A sum of squares for a compass model in a field on an infinite stub chain

Each site has a spin ½ with Pauli matrices X, Y, Z, and a string is a product of these. H is the sum of h over all shifts of the site numbers by multiples of 3. Enclose the ground-state energy per cell, e₀, for
  (a) h = −X₁X₂ − Z₁Z₃ − Y₃Y₄ − X₁ − 2X₂ − 2X₃
  (b) h = −2Y₁Y₂ − 2Z₁Z₃ − 3X₃X₄ − Y₁ − 2Y₂ − 2Y₃

Bounds are rounded outwards (lower ones down, upper ones up). Unless stated otherwise, percentages come from the rounded numbers as printed.

(a) Giving each term its own lowest eigenvalue, e₀ ≥ −8. The aim is to write the energy as a constant plus squares A†A, whose means cannot be negative. H is unchanged by shifts. Average the ground state over them, and write ≃ between operators that then have equal means. In A†A, two strings with real coefficients leave a cross term only if they commute, and a relative factor i reverses that. Take
  A₁ = 5Y₃ − 2Y₄ + 4iZ₃ − iZ₁X₃
    A₁†A₁ = 46 − 20Y₃Y₄ − 40X₃ − 10Z₁Z₃
  A₂ = 4Z₁ − Z₃ − 2iY₁ − 2iY₁X₂
    A₂†A₂ = 25 − 8Z₁Z₃ − 16X₁ − 16X₁X₂ + 8X₂
Let W = 4A₁†A₁ + 5A₂†A₂, and compare it with the energy term by term:
operator | coefficient in W | in 80h
X₁X₂ | 5·(−16) = −80 | −80
Z₁Z₃ | 4·(−10) + 5·(−8) = −80 | −80
Y₃Y₄ | 4·(−20) = −80 | −80
X₁ | 5·(−16) = −80 | −80
X₂ | 5·8 = 40 | −160
X₃ | 4·(−40) = −160 | −160
1 | 4·46 + 5·25 = 309 | 0
So 80h ≃ W − 309 − 200X₂. As ⟨W⟩ ≥ 0 and no string's mean exceeds 1 in size, e₀ ≥ (−309 − 200)/80 = −6.3625.

For an upper bound, start from the state with X₁ = X₂ = X₃ = 1, repeated every three sites. With c = cos θ and s = sin θ, U = exp(iθG/2) has U†PU = cP + i·sPG if P anticommutes with G. Apply U, with all its repeats, in turn for
  G = Y₃Z₄, c₁ = 24/25, s₁ = −7/25
  G = Z₁Y₃, c₂ = 40/41, s₂ = 9/41
Only products of the fixed strings have nonzero means in the starting state, so ⟨X₁X₂⟩ = ⟨X₁⟩ = ⟨X₃⟩ = c₁c₂ = 192/205, ⟨Z₁Z₃⟩ = c₁s₂ = 216/1025, ⟨Y₃Y₄⟩ = −s₁c₂ = 56/205, ⟨X₂⟩ = 1. This gives ⟨h⟩ = −192/205 − 216/1025 − 56/205 − 192/205 − 2 − 2·(192/205) = −6386/1025 ≤ −6.2302.

Hence −6.3625 ≤ e₀ ≤ −6.2302, a gap of 2.1% of the trial energy's depth below the spectrum's mean (at 0). A ring of 12 sites gives −6.239 (uncertified). Of the unrounded lower bound's slack in that ring, in shares rounded to add up, the squares in turn hold 53%, 47%, and the leftover terms 0%.

(b) Term by term, e₀ ≥ −12. Average as before. Take
  A₁ = 3 − 10Y₄ + 6Y₅ − 5iX₃Z₄
    A₁†A₁ = 170 − 60Y₄ + 36Y₅ − 120Y₄Y₅ − 100X₃X₄ ≃ 170 − 60Y₁ + 36Y₂ − 120Y₁Y₂ − 100X₃X₄
  A₂ = 5 − 3Z₁Z₃ − 2X₃X₄ − 3Y₃
    A₂² = 47 − 30Z₁Z₃ − 20X₃X₄ − 30Y₃
Let W = A₁†A₁ + 4A₂²:
operator | in W | in 60h
Y₁Y₂ | −120 | −120
Z₁Z₃ | 4·(−30) = −120 | −120
X₃X₄ | −100 + 4·(−20) = −180 | −180
Y₁ | −60 | −60
Y₂ | 36 | −120
Y₃ | 4·(−30) = −120 | −120
1 | 170 + 4·47 = 358 | 0
So 60h ≃ W − 358 − 156Y₂. Thus e₀ ≥ (−358 − 156)/60 = −257/30 ≥ −8.5667.

For an upper bound, start from the uniform mixture with Y₁ = Y₁Y₂ = Y₃ = 1, repeated every three sites. Apply U, with all its repeats, in turn for
  G = X₃Z₄, c₁ = 15/17, s₁ = 8/17
  G = X₁Z₃, c₂ = 24/25, s₂ = −7/25
Then ⟨Y₁Y₂⟩ = ⟨Y₁⟩ = ⟨Y₃⟩ = c₁c₂ = 72/85, ⟨Z₁Z₃⟩ = −c₁s₂ = 21/85, ⟨X₃X₄⟩ = s₁c₂ = 192/425, ⟨Y₂⟩ = 1. This gives ⟨h⟩ = −2·(72/85) − 2·(21/85) − 3·(192/425) − 72/85 − 2 − 2·(72/85) = −3436/425 ≤ −8.0847.

Hence −8.5667 ≤ e₀ ≤ −8.0847, a gap of 6.0% of the trial energy's depth below the spectrum's mean (at 0). A ring of 12 sites gives −8.125. The squares hold 39%, 61%, and the leftover terms 0%.